Bottom of the lowest band, from local energies, in a body-centred tetragonal lattice with space group I4₁/amd

A particle in the infinite continuum has H = −∇² + V, where

V = −0.8 C₁ + 0.6 C₂
C₁ = cos x cos z − sin y sin z
C₂ = cos 2x sin y sin z + cos x cos 2y cos z

The coordinates are the phases bᵢ·r of the conventional cell's reciprocal basis, so ∇² = ∂x² + ∂y² + 1.5∂z², with energies in units of ħ²b₁²/2m. Reciprocal vectors G = (h, j, l) have integer entries with h + j + l even, and |G|² = h² + j² + 1.5l². Bound the least energy E₀, which is measured from V's mean.

Bounds and percentage ranges are rounded outwards (lower limits down, upper ones up). Percentages come from the printed numbers.

Term by term V ≥ −(0.8×2 + 0.6×2) = −2.8, and subdividing the cell proves V ≥ v = −1.98. To improve on E₀ ≥ −1.98, write H = (∇ + ∇S)†·(∇ + ∇S) + ε, with S real and periodic. Here ε = V + ∇²S − |∇S|² is the local energy of exp(−S). The first term is nonnegative and annihilates exp(−S), so min ε ≤ E₀ ≤ max ε (Barta).

Build S from C₁ and C₂. Each symmetrized wave C below has −∇²C = tC, so its coefficient in ∇Cᵢ·∇Cⱼ is that in CᵢCⱼ times (tᵢ + tⱼ − t)/2.

wave | t | size at most
C₁ | 2.5 | 2
C₂ | 6.5 | 2
C₃ = cos 2x − cos 2y | 4 | 2
C₄ = cos 2x cos 2y | 8 | 1
C₅ = cos x sin y sin 2z | 8 | 1
C₆ = cos 2x cos 2z + cos 2y cos 2z | 10 | 2
C₇ = cos 4x + cos 4y | 16 | 2
C₈ = cos 3x sin y sin 2z − cos x sin 3y sin 2z | 16 | 2
C₉ = cos 4x cos 2y − cos 2x cos 4y | 20 | 2
C₁₀ = cos 4x cos 2z − cos 4y cos 2z | 22 | 2
C₁₁ = cos 3x sin 3y sin 2z | 24 | 1
C₁₂ = cos 4x cos 2y cos 2z + cos 2x cos 4y cos 2z | 26 | 2

C₁² = 1/2 + (1/4) C₃ − C₅ + (1/4) C₆, so |∇C₁|² = 5/4 + (1/8) C₃ + (3/2) C₅ − (5/8) C₆
C₁C₂ = −(1/4) C₃ + (1/2) C₄ + (1/2) C₅ + (1/4) C₆ + (1/4) C₈, so ∇C₁·∇C₂ = −(5/8) C₃ + (1/4) C₄ + (1/4) C₅ − (1/8) C₆ − (7/8) C₈
C₂² = 1/4 + (1/8) C₃ − (1/4) C₅ + (1/8) C₆ + (1/8) C₇ − (1/4) C₈ − (1/8) C₉ − (1/8) C₁₀ + (1/4) C₁₁ + (1/8) C₁₂, so |∇C₂|² = 13/8 + (9/16) C₃ − (5/8) C₅ + (3/16) C₆ − (3/16) C₇ + (3/8) C₈ + (7/16) C₉ + (9/16) C₁₀ − (11/8) C₁₁ − (13/16) C₁₂

For S = s₁C₁ + s₂C₂, ε has mean −1.25 s₁² − 1.625 s₂², and its terms include C₁ times −0.8 − 2.5 s₁ and C₂ times 0.6 − 6.5 s₂.

The coefficients −0.32 and 6/65 would make ∇²S cancel V. Tuned for a term-by-term estimate, S = −0.32 C₁ + 0.092 C₂ gives
ε = −0.141754 + 0.002 C₂ − 0.054361 C₃ + 0.01472 C₄ − 0.13359 C₅ + 0.055053 C₆ + 0.001587 C₇ − 0.054694 C₈ − 0.003703 C₉ − 0.004761 C₁₀ + 0.011638 C₁₁ + 0.006877 C₁₂.
The waves add up to at most 0.5261 in size, so E₀ ≥ −0.668.

Tuned for the true minimum, S = −0.23 C₁ + 0.1 C₂ gives
ε = −0.082375 − 0.225 C₁ − 0.05 C₂ − 0.0409875 C₃ + 0.0115 C₄ − 0.0616 C₅ + 0.0254375 C₆ + 0.001875 C₇ − 0.044 C₈ − 0.004375 C₉ − 0.005625 C₁₀ + 0.01375 C₁₁ + 0.008125 C₁₂.
At (0, π/2, 0), ε ≈ −0.338, and subdivision proves −0.374 ≤ ε ≤ 0.28 everywhere.

Since min ε is concave in S, it can be maximized numerically, and then proved by subdivision. The listed waves join S in order of their terms' sizes in the last ε above. The shortfall is measured from the upper end of −0.14210 ≤ E₀ ≤ −0.14209, which Ritz's method and a Schur complement give in 661 fully symmetric functions (the ground state is positive, so it has that symmetry).

waves in S | rounded coefficients of C₁, C₂ | E₀ ≥ | relative shortfall | time
C₁ and C₂ | −0.23, 0.11 | −0.367 | 158% | 0.1 s
+ C₃, C₈ | −0.28, 0.096 | −0.225 | 58% | 0.6 s
+ C₅, C₆, C₁₂ | −0.31, 0.088 | −0.171 | 20% | 0.7 s
+ C₄, C₇, C₉, C₁₀, C₁₁ | −0.31, 0.090 | −0.164 | 15% | 0.7 s
+ 12 more from the previous row's ε | −0.32, 0.091 | −0.1442 | 1.5% | 1.2 s

The dual of the first row minimizes the energy over densities subject only to the uncertainty relation ⟨−∇²⟩ ≥ (25/16) ⟨C₁⟩²/⟨5/4 + (1/8) C₃ + (3/2) C₅ − (5/8) C₆⟩ and those for other mixtures of C₁ and C₂. These means are uncertified:

mean of | relaxed density | ground state
C₁ | 0.58 | 0.31
C₂ | −0.26 | −0.06
−∇² | 0.26 | 0.14

Second-order perturbation theory gives −0.8²×(1/2)/2.5 − 0.6²×(1/4)/6.5 ≈ −0.141846, which is provably too high, by 0.17% to 0.18% of |E₀|.